A renormalized lower bound for the spin-1 XXZ chain with a field along x

Each site n ∈ ℤ has a spin Sₙ of length 1 (ħ = 1), and

H = Σₙ [SˣₙSˣₙ₊₁ + SʸₙSʸₙ₊₁ + 2 SᶻₙSᶻₙ₊₁ − Sˣₙ].

Bound the ground-state energy per site, e, by consistent marginals that a matrix-product tensor compresses.

Bounds are rounded outwards (lower ones down, upper ones up). Gaps come from the printed numbers.

Turning every second spin by π about x makes the summand SˣₙSˣₙ₊₁ − SʸₙSʸₙ₊₁ − 2 SᶻₙSᶻₙ₊₁ − Sˣₙ, and all below is in that frame. Take the matrix-product state with A(+) = [[20, −1], [1, 0]], A(0) = [[2, 8], [−8, 2]] and A(−) = [[0, 1], [−1, −4]]. On the entries 11, 12, 22 of a symmetric M, its transfer map M → ΣAMAᵀ is [[404, −8, 66], [4, −62, 12], [66, −24, 20]], with leading eigenvalue 414.88. Contracting with the left and right fixed points [[0.857, −0.011], [−0.011, 0.143]] and [[0.857, 0.011], [0.011, 0.143]] (shown rounded) gives ⟨SˣₙSˣₙ₊₁⟩ = −0.13384, ⟨SʸₙSʸₙ₊₁⟩ = 0.16264, ⟨SᶻₙSᶻₙ₊₁⟩ = 0.89773 and ⟨Sˣₙ⟩ = 0.14576, so e ≤ −2.2377. Bond dimension χ = 32 gives e ≤ −2.24149. The best product state found has −2.08333, which puts the correlation energy at about 0.15816. Gaps to −2.24149, in brackets below, are fractions of that.

Minimizing the energy over density matrices of a window whose left and right marginals agree gives e ≥ −2.737 on 2 sites (313%), −2.286 on 3 (28%), −2.256 on 4 (9.2%) and −2.2464 on 5 (3.1%), the last in 7 s.

Beyond four sites, keep only ω = (1⊗W⊗1)ρ(1⊗W⊗1)ᵀ, of side 9χ², where W sends the inner spins to the product of their matrices: ++ → [[399, −20], [20, −1]], +0 → [[48, 158], [2, 8]], +− → [[1, 24], [0, 1]], 0+ → [[48, −2], [−158, 8]], 00 → [[−60, 32], [−32, −60]], 0− → [[−8, −30], [−2, −16]], −+ → [[1, 0], [−24, 1]], −0 → [[−8, 2], [30, −16]], −− → [[−1, −4], [4, 15]], and so on. If R and L multiply in one more spin's matrix on the right and on the left, the next length's ω′ ⪰ 0 has tr_right ω′ = (1⊗R)ω(1⊗R)ᵀ and tr_left ω′ = (L⊗1)ω(L⊗1)ᵀ. The state is also averaged over the rotation by π about x, which the four-site ρ must respect. The true state meets all these conditions whatever the tensor, so each entry below is a lower bound on e. A column ends when it stalls, closes the gap or grows costly.

sites | side of ρ | the tensor above | a χ = 3 tensor with energy −2.24090
6 | 729 | −2.2446 (2.0%), 0.2 s | −2.2435 (1.3%), 2 s
8 | 6561 | −2.2440 (1.6%), 0.3 s | −2.24234 (0.54%), 4 s
12 | 3¹² | −2.2439 (1.5%), 0.6 s | −2.24219 (0.44%), 7 s
16 | 3¹⁶ | not run | −2.24219 (0.44%), 13 s

Compression leaves a gap of 0.00070 at best in this table, 7.0 times smaller than the 0.00491 of five full sites. A random χ = 2 tensor gives −2.2452 (2.3%) on 12 sites. Altogether −2.24219 ≤ e ≤ −2.24149. The lower bound comes from the table's entry for 16 sites and χ = 3, and the upper from the state with χ = 32, by separate certificates that are not printed.

uncertified mean, in the turned frame | optimum on 16 sites, χ = 3 | a trial state of large χ
SˣₙSˣₙ₊₁ | −0.1471 | −0.1447
SʸₙSʸₙ₊₁ | 0.1736 | 0.1710
SᶻₙSᶻₙ₊₁ | 0.8913 | 0.8932
Sˣₙ | 0.1389 | 0.1394